Ising network of seven spins with a staggered mode

With Pauli matrices X, Y, Z, and no cut-off on the quanta, whose energy is the unit,
H = h + a†a + gV(a + a†), g = 0.3,
h = 0.5(X₁ + X₂ + X₃ + X₄ + X₅ + X₆ + X₇) + 0.25(Z₁Z₂ + Z₂Z₃ + Z₂Z₄ + Z₂Z₆ + Z₂Z₇ + Z₃Z₄ + Z₄Z₅ + Z₆Z₇),
V = Z₁ − Z₂ + Z₃ + Z₄ − Z₅ + Z₆ + Z₇.
Enclose the lowest energy E.

Bounds are rounded outwards (lower ones down, upper ones up). Gaps come from the printed numbers.

h has the lowest level −3.712. With |A|² = A†A, dropping |a + gV|² leaves h − 0.09V² ≥ −6.100, where
V² = 7 − 2(Z₁Z₂ − Z₁Z₃ − Z₁Z₄ + Z₁Z₅ − Z₁Z₆ − Z₁Z₇ + Z₂Z₃ + Z₂Z₄ − Z₂Z₅ + Z₂Z₆ + Z₂Z₇ − Z₃Z₄ + Z₃Z₅ − Z₃Z₆ − Z₃Z₇ + Z₄Z₅ − Z₄Z₆ − Z₄Z₇ + Z₅Z₆ + Z₅Z₇ − Z₆Z₇).
The bound ignores the commutators
C = [h, V] = −i(Y₁ − Y₂ + Y₃ + Y₄ − Y₅ + Y₆ + Y₇),
D = [V, C] = −2(X₁ + X₂ + X₃ + X₄ + X₅ + X₆ + X₇),
C†C = 7 − 2(Y₁Y₂ − Y₁Y₃ − Y₁Y₄ + Y₁Y₅ − Y₁Y₆ − Y₁Y₇ + Y₂Y₃ + Y₂Y₄ − Y₂Y₅ + Y₂Y₆ + Y₂Y₇ − Y₃Y₄ + Y₃Y₅ − Y₃Y₆ − Y₃Y₇ + Y₄Y₅ − Y₄Y₆ − Y₄Y₇ + Y₅Y₆ + Y₅Y₇ − Y₆Y₇).

Eigenstates have ⟨[H, Va]⟩ = ⟨(C − V)a − gV²⟩ = 0. Adding cg times this and its adjoint turns the square into |a + g(1 − c)V − gcC|², and leaves h − g²[(1 + c²)V² − c(1 − c)D + c²C†C]. Its lowest level, a lower bound on E for any c, is at least −6.092 at c = 0.02, −6.089 at 0.03, −6.087 at 0.05, −6.099 at 0.1 and −6.136 at 0.15 (near the best of eleven values tried, 60 ms in all). For c = 0.05 the operator is
h − 0.090225V² + 0.004275D − 0.000225C†C = −0.63315 + 0.49145(X₁ + X₂ + X₃ + X₄ + X₅ + X₆ + X₇) + 0.00045(Y₁Y₂ − Y₁Y₃ − Y₁Y₄ + Y₁Y₅ − Y₁Y₆ − Y₁Y₇ + Y₂Y₃ + Y₂Y₄ − Y₂Y₅ + Y₂Y₆ + Y₂Y₇ − Y₃Y₄ + Y₃Y₅ − Y₃Y₆ − Y₃Y₇ + Y₄Y₅ − Y₄Y₆ − Y₄Y₇ + Y₅Y₆ + Y₅Y₇ − Y₆Y₇) + 0.43045(Z₁Z₂ + Z₂Z₃ + Z₂Z₄ + Z₂Z₆ + Z₂Z₇ + Z₄Z₅) − 0.18045(Z₁Z₃ + Z₁Z₄ − Z₁Z₅ + Z₁Z₆ + Z₁Z₇ + Z₂Z₅ − Z₃Z₅ + Z₃Z₆ + Z₃Z₇ + Z₄Z₆ + Z₄Z₇ − Z₅Z₆ − Z₅Z₇) + 0.06955(Z₃Z₄ + Z₆Z₇).

The adiabatic bound works with the coordinate q = (a + a†)/2 instead. The zero-point energy of an oscillator of frequency κ gives a†a ≥ (1 − κ²)q² − (1 − κ)/2, and what is left can be minimized at each q. The lowest level of h + 0.6qV is concave in q, so it lies above its chords, and its slope is at most 4.2 in size. At q = 0, ±0.4, …, ±2.8 it is at least −3.712, −4.344, −5.537, −6.938, −8.442, −10.003, −11.597, −13.213. With κ = 0.05 the worst piece is −2.198 − 3.9025q + 0.9975q² − 0.475, at q ≈ 1.956, so E ≥ −6.490. A finer and wider grid gives −6.489 at κ = 0.05, and a coherent state at q = 2 gives E ≤ −6.002.

Ritz gives −4.277 with 1 quantum, −4.790 with 2, −5.489 with 4, −5.969 with 8 and −6.025231 with 16. From below, E ≥ x if every 128×128 pivot Fₙ = h + n − x − (n + 1)g²VFₙ₊₁⁻¹V is positive, where a completed square shows Fₙ ≥ n/2 for large n. With that and Ritz at 33 quanta, E is in [−6.0252448, −6.0252447] (0.4 s). Relative to the shift from h's level (≈ 2.31) the gaps are 3.2% (square), 2.7% (commutator) and 20% (adiabatic).

uncertified means | h | V² | D | C†C
lowest level at c = 0 | −2.31 | 42.07 | 5.64 | 5.74
at c = 0.05 | −2.29 | 42.36 | 5.52 | 5.82
Ritz state, with ⟨a†a⟩ ≈ 3.8 | −2.15 | 43.51 | 4.91 | 6.92

As g varies, with the lower bounds on the left:
g | square | commutator (c) | adiabatic (κ) | E | coherent state
0.075 | −3.770 | −3.762 (0.25) | −3.803 (0.82) | [−3.748, −3.747] | −3.711
0.15 | −3.991 | −3.964 (0.2) | −4.109 (0.45) | [−3.899, −3.898] | −3.749
0.225 | −4.629 | −4.604 (0.1) | −4.908 (0.15) | [−4.501, −4.500] | −4.442
0.3 | −6.100 | −6.087 (0.05) | −6.489 (0.05) | [−6.026, −6.025] | −6.002
0.45 | −11.252 | −11.246 (0.02) | −11.707 (0.05) | [−11.213, −11.212] | −11.206
0.6 | −18.832 | −18.828 (0.01) | −19.306 (0) | [−18.808, −18.807] | −18.800